Temple's bound with a proved gap for a 12-site piece of the triangular lattice in the Hubbard model

The sites, with one orbital each, lie on a triangular grid:

 1
   2   3   4
 5   6   7   8
           9  10  11
                12

The 19 nearest-neighbour bonds are 1–2–3–4, 5–6–…–12, 2–5, 2–6, 3–6, 3–7, 4–7, 4–8, 7–9, 8–10 and 10–12. The Hamiltonian is H = −t Σ hᵢⱼ + Σ εᵢnᵢ + U Σ nᵢ↑nᵢ↓, where hᵢⱼ = Σσ (c†ᵢσ cⱼσ + h.c.) hops along a bond. Here t = 1 and U = 2, so energies are in units of t. The site energy εᵢ is −2 on sites 11 and 12, and 0 elsewhere.

With six electrons and total spin 0, this finite lattice model has 15,730 multiplets, with energies E₀ ≤ E₁ ≤ …. We bound E₀ from both sides, using only products of the Hamiltonian with vectors.

Bounds are rounded outwards: lower ones (including Temple's ρ) down, and upper ones (the mean energies) up. Differences and percentages come from the printed numbers.

Temple's inequality says that a state with mean energy m and variance σ² gives E₀ ≥ m − σ²/(ρ − m), provided that m < ρ ≤ E₁. It follows from ⟨(H − E₀)(H − ρ)⟩ ≥ 0. A Ritz value for E₁ is an upper bound, so it can't serve as ρ. But the repulsion is positive, so no level Eⱼ falls as U grows, and at U = 0 all are known. The one-electron levels are −3.85044, −3.42025, −2.25777, −1, −0.86997, −0.33789, 0.29684, 0.67737, 1.18488, 1.51861, 1.94503 and 2.11358. Listing their occupations from the lowest up, the free singlets begin:

level | occupations | energy
E₀ | 222 | −19.05692
E₁ | 2211 | −17.79915
E₂ | 22101 | −17.66912
E₃ | 221001 | −17.13704
E₄ | 2121 | −16.63667
E₅ | 2202 | −16.54138

The free E₁ gives ρ = −17.800, but at U = 2 the best trial state has m = −17.614559, which is above it. So start from E₃ ≥ −17.138 and raise U in steps, with the start and the steps planned from the numerical low spectrum up to the final U. Eⱼ ≥ x means that at most j levels lie below x, so finding i of them in a window under x leaves at most j − i below the window, there and at all larger U. Residuals verify each value to 10⁻⁴ (0.1 s in all, without the planning).

U | known | eigenvalues found below that | conclusion
0.6 | E₃ ≥ −17.138 | −17.1605, −17.1605 | E₁ ≥ −17.161

So ρ = −17.161 is valid at U = 2, whereas such a chain from E₂ is estimated to end near −17.69. The trial states are Lanczos vectors grown from the free ground singlet, which has Σ⟨nᵢ↑nᵢ↓⟩ = 0.0024 + 0.0969 + 0.0437 + 0.0255 + 0.0265 + 0.0723 + 0.0761 + 0.0849 + 0.0403 + 0.0414 + 2×0.1882 = 0.8864, and so m ≈ −19.05692 + 2×0.8864. The tridiagonal matrix begins with −17.28, −9.65, −6.78, −3.37, −3.35 on its diagonal and 1.51, 2.99, 4.80, 5.61 beside it. Lehmann's bound is Temple's for the vector of the same Krylov space that makes it highest. Widths are shares of the 0.331 that m gains in all.

Lanczos steps | m ≥ E₀ | σ² | ρ − m | Temple | width | Lehmann | width
0 | −17.284 | 2.29 | 0.123 | −36.0 | 5654% | −36.0 | 5654%
1 | −17.573 | 0.314 | 0.412 | −18.34 | 232% | −18.26 | 208%
2 | −17.6054 | 0.0756 | 0.4444 | −17.78 | 53% | −17.74 | 41%
3 | −17.611 | 0.0168 | 0.450 | −17.649 | 11% | −17.641 | 9.1%
4 | −17.6132 | 0.00718 | 0.4522 | −17.630 | 5.1% | −17.624 | 3.3%
6 | −17.61423 | 0.00180 | 0.45323 | −17.6183 | 1.2% | −17.6162 | 0.60%
8 | −17.61448 | 0.000457 | 0.45348 | −17.6155 | 0.31% | −17.61496 | 0.15%
10 | −17.614548 | 0.000094 | 0.453548 | −17.61476 | 0.064% | −17.61466 | 0.034%
12 | −17.614559 | 0.000018 | 0.453559 | −17.614599 | 0.012% | −17.614581 | 0.0066%

Taking E₀ ≈ −17.614559, after two steps the upper bound is off by 0.0092 and Temple's by 0.17. The inequality allows the admixed states to sit at ρ, 0.454 above E₀, while their typical excitation energy σ²/(m − E₀) is 0.0756/0.0092 ≈ 8.2. The numerical E₁ ≈ −16.225 in place of ρ would narrow Temple's last bracket by a factor of 3.06. Temple's last bound is −17.614599, and Lehmann's best gives −17.614581 ≤ E₀ ≤ −17.614559. This singlet is nondegenerate, with the next at least 0.453559 higher.